Quantum bond vibrations in stilbene, C₁₄H₁₂

In a Su–Schrieffer–Heeger model without Coulomb terms, 14 π electrons in all, each of spin ½, move on 14 carbon atoms, bonded along 1–2–3–4–5–6–7–8–9–10–11–12–13–14–9, 1–6. The one-electron matrix h has −t on each of the 15 bonds, and each t is the coordinate of its own untruncated oscillator, with the potential (t − 1)²/κ and the quantum ω. In units of an unstrained bond's hopping, κ = 0.5 and ω = 0.1. Enclose the ground energy E, counted from the free oscillators' zero-point energy.

Bounds are rounded outwards (lower ones down, upper ones up), and both terms of a bond's energy are rounded so as to lower it. The tables' gaps come from the printed numbers.

At t = 1, det(x + h) = (x − 1)²(x + 1)²(x⁵ − x⁴ − 6x³ + 5x² + 7x − 4)(x⁵ + x⁴ − 6x³ − 5x² + 7x + 4). The occupied Hückel levels are −2.211, −2.064, −1.505, −1.155, −1.000, −1.000, −0.504, which give −18.878. A Lewis structure that doubles 1–6, 2–3, 4–5, 7–8, 9–14, 10–11, 12–13, at t = 1.5, gives E ≤ −7·2.5 = −17.5.

At any geometry the electrons' energy is at least −tr|X|, with X = h − μ, and tr|X| ≤ tr(A + XA⁻¹X)/2 for every matrix A > 0. That is quadratic in the t's, so H lies above a set of softened harmonic oscillators. For μ = 0 and a diagonal A, each atom adds −A/2. A bond gains −ct², with c the mean of 1/A on its two atoms, and its ground energy is −c/(1 − κc) + (ω/2)(√(1 − κc) − 1).
A = 2, as in McClelland's bound, gives E ≥ −14·1 − 15(0.6667 + 0.0067) = −24.101. Better, take A = 1.9 on the twelve atoms with two bonds and 2.3 on the two atoms with three bonds:
nine bonds of type 2–2: c = 10/19, 1 − κc = 14/19, energy −0.7143 − 0.0071
six bonds of type 2–3: c = 210/437, 1 − κc = 332/437, energy −0.6326 − 0.0065
So E ≥ −(12·1.9 + 2·2.3)/2 − 9·0.7214 − 6·0.6391 = −24.0272.

From above, relaxing the bonds to t = 1 + κp, with p the bond order, moves the levels to −2.88, −2.71, −1.99, −1.48, −1.34, −1.34, −0.75, at an elastic cost of 3.060. From the unrounded levels, that determinant gives E ≤ −21.925, and mixing in states with one phonon and one electron–hole pair gives E ≤ −21.960 (20 ms). The unrounded levels' HOMO–LUMO gap goes from 1.009 to 1.499. The tables give upper minus lower bound relative to the upper bound's gain over Hückel, here 3.082. The choice A = |X|, with μ at the Fermi level, makes the inequality exact at one geometry. At the relaxed one its diagonal is 1.71, 1.79, 1.75, 1.79, 1.71, 2.06, 1.68, 1.68, 2.06, 1.71, 1.79, 1.75, 1.79, 1.71. The first two rows are worked above, and each later bound is a separate certificate with a full matrix A.
A | E ≥ | gap
a number | −24.101 | 69%
by number of bonds | −24.0272 | 67%
|X| with every t ≈ 1.31 | −22.111 | 4.9%
|X| at the relaxed geometry | −22.065 | 3.4%
optimized (5 ms) | −22.065 | 3.4%

At the relaxed geometry the comparison potential touches the true one and is convex, so for classical nuclei that geometry is the global minimum (to 10⁻⁶ in energy). The optimized A leaves frequencies of 0.74, 0.77, 0.78, 0.78, 0.79, 0.80, 0.81, 0.81, 0.81, 0.85, 0.85, 0.86, 0.86, 0.87, 0.88 times ω. Against the determinant it loses 0.140, 0.58% of that in the potential's minimum and 99.42% in zero-point energy, while the phonon admixture gains 0.035. Uncertified:
bonds | Hückel p | relaxed t | mean t in the lower bound
1–2, 4–5, 10–11, 13–14 | 0.68 | 1.34 | 1.34
1–6, 5–6, 9–10, 9–14 | 0.60 | 1.31 | 1.30
2–3, 3–4, 11–12, 12–13 | 0.66 | 1.33 | 1.33
6–7, 8–9 | 0.43 | 1.19 | 1.19
7–8 | 0.82 | 1.43 | 1.42

one change | range of relaxed t | E ≥, relaxed A | E ≥, optimized A | E ≤ | gap
ω = 0.03 | as above | −21.968 | −21.968 | −21.936 | 1.0%
ω = 0.3 | as above | −22.343 | −22.336 | −22.021 | 10%
ω = 0.5 | as above | −22.621 | −22.602 | −22.073 | 17%
ω = 1 | as above | −23.316 | −23.244 | −22.179 | 32%
κ = 0.1 | 1.04 to 1.08 | −19.519 | −19.519 | −19.494 | 4.1%
κ = 0.2 | 1.08 to 1.17 | −20.157 | −20.157 | −20.110 | 3.8%
κ = 0.3 | 1.12 to 1.25 | −20.794 | −20.794 | −20.726 | 3.7%
κ = 1.2 | 1.39 to 2.08 | −26.499 | −26.497 | −26.291 | 2.8%
κ = 1.5 | 1.45 to 2.37 | −28.397 | −28.394 | −28.154 | 2.6%